An electron outside a charged metal sphere

The sphere has radius a = 60 and charge 2, and the electron has ℓ = 2. At height z, with the centrifugal term included, v = 0.25/z − 0.25/(z + 120) − 33/(z + 60)² + 2/(z + 60). In atomic units H = −½ d²/dz² + V on the continuum z > 0, with a hard wall at 0 and V = −v. Enclose E, the second level.

Bounds are rounded outwards (lower ones down, upper ones up). Gaps come from the printed numbers.

Near 0, v ≈ 0.25/z + 53/2400, and far out v ≈ 2/(z + 60) − 3/(z + 60)² + 108000/(z + 60)⁴.

Some values, each from the unrounded v:
z | z·v | V
0.6 | 0.263 | −0.439
2 | 0.293 | −0.147
5 | 0.355 | −0.0710
10 | 0.449 | −0.0449
20 | 0.611 | −0.0306
30 | 0.744 | −0.0248
50 | 0.949 | −0.0190
100 | 1.26 | −0.0126

Temple's E ≥ ⟨H⟩ − variance/(ρ − ⟨H⟩) needs a floor ρ under all but two levels. Counting nodes in a staircase below V gives ρ = −0.01856.

Lehmann's and Ritz's bounds from z (1 + (α − 0.25)z)exp(−αz), with a geometric sequence of α chosen afresh in each row. The moments (uncertified) are Ritz's, and the variance is that of the mixture with the highest Temple bound. Gaps are relative to the binding at the best upper bound.
functions | first α | ratio | ⟨z⟩ | ⟨v⟩ | variance | lower | upper | gap/binding | seconds, given the α
2 | 0.15 | 2 | 21.1 | 0.0362 | 8.6e-8 | −0.025624 | −0.025611 | 5.1e-4 | 0.02
3 | 0.17 | 1.2 | 20.6 | 0.0365 | 2.1e-8 | −0.0256224 | −0.0256201 | 9.0e-5 | 0.02
4 | 0.1 | 1.2 | 20.7 | 0.0366 | 7.1e-8 | −0.0256219 | −0.0256201 | 7.0e-5 | 0.02
6 | 0.09 | 1.3 | 20.7 | 0.0365 | 3.4e-10 | −0.025620635 | −0.025620599 | 1.4e-6 | 0.03
9 | 0.09 | 1.2 | 20.7 | 0.0365 | 1.6e-12 | −0.02562061445 | −0.02562061425 | 7.8e-9 | 0.1

So −0.02562061445 ≤ E ≤ −0.02562061425. Half of the variance comes from z < 38 with two functions, and from z < 67 with 9. The state is bound by about 697 meV, 1.1 nm above the wall on average.

Varying a:
a | lower | upper
21 | −0.046137 | −0.046136
42 | −0.031301 | −0.031300
60 | −0.025621 | −0.025620
84 | −0.021334 | −0.021333
168 | −0.015195 | −0.015194